Proving the ground-state spin of a seven-site cluster with nine bonds as a site energy varies

The seven sites have one orbital each, and the nine bonds are 1–2–…–7, 1–5, 2–7 and 4–6. The Hamiltonian is H = −t Σ hᵢⱼ + U Σ nᵢ↑nᵢ↓ + V Σ (nᵢ − 1)(nⱼ − 1), where hᵢⱼ = Σσ (c†ᵢσ cⱼσ + h.c.) hops along a bond. Here t = 1, U = 8 and V = 3 on the bonds, so energies are in units of t.

Let H(λ) be this Hamiltonian with the energy of site 2 raised by λ. E(S) is the finite model's lowest energy with five electrons and total spin S. Which spin is lowest at each point of 0 ≤ λ ≤ 6?

Lower bounds are rounded down, intervals where the spin is proved are rounded inwards, and those that contain a crossing outwards. Percentages come from the printed intervals.

Values on a grid prove nothing in between, but each E is a minimum of functions linear in λ, and so is concave. It therefore lies above the chord through any two lower bounds, between their points, and below the straight line ⟨H(λ)⟩ of any one trial state, whose slope is that state's occupation of the shifted sites. The lower bounds below come from verified Cholesky factorizations (the numbers of multiplets are 490 for S = 1/2 and 224 for S = 3/2; 0.6 s in all), and the lines from the lowest state at each point, rounded upwards.

λ | E(1/2) ≥ | line above E(1/2) | E(3/2) ≥ | line above E(3/2) | other spins ≥
0 | −5.8998 | −5.8997 + 1.0319λ | −5.6809 | −5.6808 + 0.705λ | −3.0432
1 | −5.0905 | −5.6896 + 0.5993λ | −5.0861 | −5.5773 + 0.4913λ | −2.5555
1.5 | −4.8329 | −5.4915 + 0.4392λ | −4.8640 | −5.4629 + 0.3994λ | −2.3716
2 | −4.6438 | −5.2914 + 0.3239λ | −4.6846 | −5.3259 + 0.3207λ | −2.2219
3 | −4.3970 | −4.9551 + 0.1861λ | −4.4256 | −5.0447 + 0.2065λ | −2.0023
4 | −4.2492 | −4.717 + 0.117λ | −4.2566 | −4.8062 + 0.1375λ | −1.8553
4.3 | −4.2162 | −4.6608 + 0.1035λ | −4.2176 | −4.7455 + 0.1228λ | −1.8208
4.5 | −4.1963 | −4.6264 + 0.0957λ | −4.1939 | −4.7076 + 0.1142λ | −1.7998
5 | −4.1527 | −4.5501 + 0.0795λ | −4.1416 | −4.6214 + 0.096λ | −1.7529
6 | −4.0852 | −4.4293 + 0.0574λ | −4.0595 | −4.4802 + 0.0702λ | −1.6785

The lines above E(1/2) from λ = 5 and 6 meet at λ ≈ 5.4661, at a height of −4.1155. The nearest rival chord, under E(3/2), is at −4.1033 there and clears both ends too, so S = 1/2 on that whole interval. Between λ = 4.5 and 4.3, the chord under E(3/2) minus the line −4.6264 + 0.0957λ above E(1/2) goes from 0.00185 to −0.00271, which gives S = 1/2 from 4.5 down to 4.42. Between λ = 4.3 and 4.5, the chord under E(1/2) minus the line −4.7455 + 0.1228λ above E(3/2) goes from 0.00126 to −0.0034, which gives S = 3/2 from 4.3 up to 4.35. The points were chosen one at a time, each near the middle of a long stretch that was still open. Using every interval's chords and the lines from its two ends, they decide this much:

point added | proved | share of the range left open
0 and 6 | S = 1/2 on (0, 0.28) and (5.89, 6) | 94%
4 | S = 1/2 on (0, 0.32) and (5.39, 6); S = 3/2 on (3.98, 4.12) | 82%
2 | S = 1/2 on (0, 0.4) and (5.39, 6); S = 3/2 on (1.87, 2.32) and (3.89, 4.12) | 72%
3 | S = 1/2 on (0, 0.4) and (5.39, 6); S = 3/2 on (1.87, 4.12) | 46%
1 | S = 1/2 on (0, 1.02) and (5.39, 6); S = 3/2 on (1.68, 4.12) | 32%
5 | S = 1/2 on (0, 1.02) and (4.7, 6); S = 3/2 on (1.68, 4.17) | 20%
1.5 | S = 1/2 on (0, 1.02) and (4.7, 6); S = 3/2 on (1.19, 4.17) | 12%
4.5 | S = 1/2 on (0, 1.02) and (4.44, 6); S = 3/2 on (1.19, 4.22) | 6.5%
4.3 | S = 1/2 on (0, 1.02) and (4.42, 6); S = 3/2 on (1.19, 4.35) | 4.0%

The doublet and the quartet cross somewhere in 1.02 ≤ λ ≤ 1.19. At λ = 1 their lines' slopes are 0.5993 and 0.4913, so raising λ favours the quartet. The quartet and the doublet cross somewhere in 4.35 ≤ λ ≤ 4.42. At λ = 4.3 their lines' slopes are 0.1228 and 0.1035, so raising λ favours the doublet.